The best shape of cluster for the Hubbard model on the square lattice at n = 1

Spin-½ electrons move on an infinite two-dimensional lattice. The bond vectors, in the lattice basis, are (1,0), (0,1). Each site has four bonds.

  H = −Σ_bonds t T_ij + Σ_sites (U/2) q_i²,

with T_ij = Σ_σ (c†_iσ c_jσ + h.c.) and q_i = n_i − 1. Here t = 1 and U = 12. There is n = 1 electron per site, and e is the ground-state energy per site.

Which of these clusters of four sites gives the highest lower bound on e? Sites are named by position, so 10 is the site at (1,0).
  (a) 01 02 10 11
  (b) 00 01 02 11
  (c) 00 01 10 11

Bounds are rounded outwards (lower ones down, upper ones up), and a tiny safety margin can shift even round values. Gaps come from the printed numbers.

Averaging a ground state over the lattice's symmetries keeps its energy and gives equivalent terms equal means. So if a cluster operator h has the same total coefficient, for each type of term, as one cell of H, then e = ⟨h⟩, which is at least the lowest level λ of h over all sectors of particle number and Sᶻ. Particle–hole symmetry makes a chemical potential unnecessary. A cluster's means refer to the lowest state of h, or to a mixture if there are several. A cell has two bonds, so with the sites numbered as listed, equal weights are:
cluster | bonds | shape | weight of a bond | of a site
(a) | 12 14 34 | path | 2/3 | 1/4
(b) | 12 23 24 | star | 2/3 | 1/4
(c) | 12 13 24 34 | 4-ring | 1/2 | 1/4

Upper bounds come from trial states. Uncorrelated sites, filled at random so as to minimize just the on-site terms, have energy 0. A Hartree–Fock state in a doubled cell (local spins up to 0.47, hardly any net spin) gives e ≤ −0.3224. Separate strips holding 7/8 of the bonds, in matrix-product states of bond dimension 120, give e ≤ −0.3293. A gap is the distance from a lower bound to −0.3293, relative to the energy 0.3293 gained over the uncorrelated sites.

N lists the particle numbers in one optimal mixture, with uncertified probabilities.
cluster | equal weights | optimized weights | gap | N | seconds
(a) | −1.1967 | −0.9832 | 199% | 4 | <0.1
(b) | −1.0001 | −0.7390 | 124% | 4 | <0.1
(c) | −0.8174 | −0.8174 | 148% | 4 | <0.1

Cluster (b) is best after optimization, while with equal weights (c) is best. More bonds do not settle it: (c) has 4, against 3 in (b). Reweighting helps (b) most, by 0.2611.

The weights of (a) round to
  h = −(T_12 + T_34)/2 − T_14 + 5.62(q_1² + q_4²)/2 + 0.38(q_2² + q_3²)/2.
With 0, 1, 2, … electrons the lowest levels are about 6.00, 2.12, −0.45, −0.75, −0.983, −0.75, −0.45, 2.12, 6.00. The proved minimum gives e ≥ −0.9832.

For (b), h is the sum over rows of the coefficient times the average of the operators.
operators | equal share | mean at equal shares (uncertified) | optimized coefficient, rounded
q_i², total 6:
  q_1², q_3², q_4² | 3/4 | 0.09 | 0.89
  q_2² | 1/4 | 0.21 | 5.11
The terms that leave no choice add −2(T_12 + T_23 + T_24)/3.
The levels are about 6.00, 0.63, −0.28, −0.52, −0.739, −0.52, −0.28, 0.63, 6.00. The proved minimum gives e ≥ −0.7390. Equal weights let ⟨q_2²⟩ exceed ⟨q_1²⟩ by 0.12, and the optimum brings both to about 0.12.

The gap 0.4097 of (b) splits among the terms of H by the difference of their uncertified means:
term | coefficient per site | mean in the bound | in the best trial state | part of the gap
T_ij | −2 | 0.7220 | 0.3122 | 0.820
q_i² | 6 | 0.1175 | 0.0492 | −0.410

Two shapes can share H, each adding its own λ. Pairing (b) with (a) or (c) gains nothing at this precision.

Result: −0.7390 ≤ e ≤ −0.3293, a gap of 124%. The lower bound comes from cluster (b), as worked above. The best mean-field energy found, −0.3224, is too high by 0.0069 to 0.4166.

With U set to zero, the optimized bounds become (a) −2.8285, (b) −2.3095 and (c) −2.0001, so now (c) is best.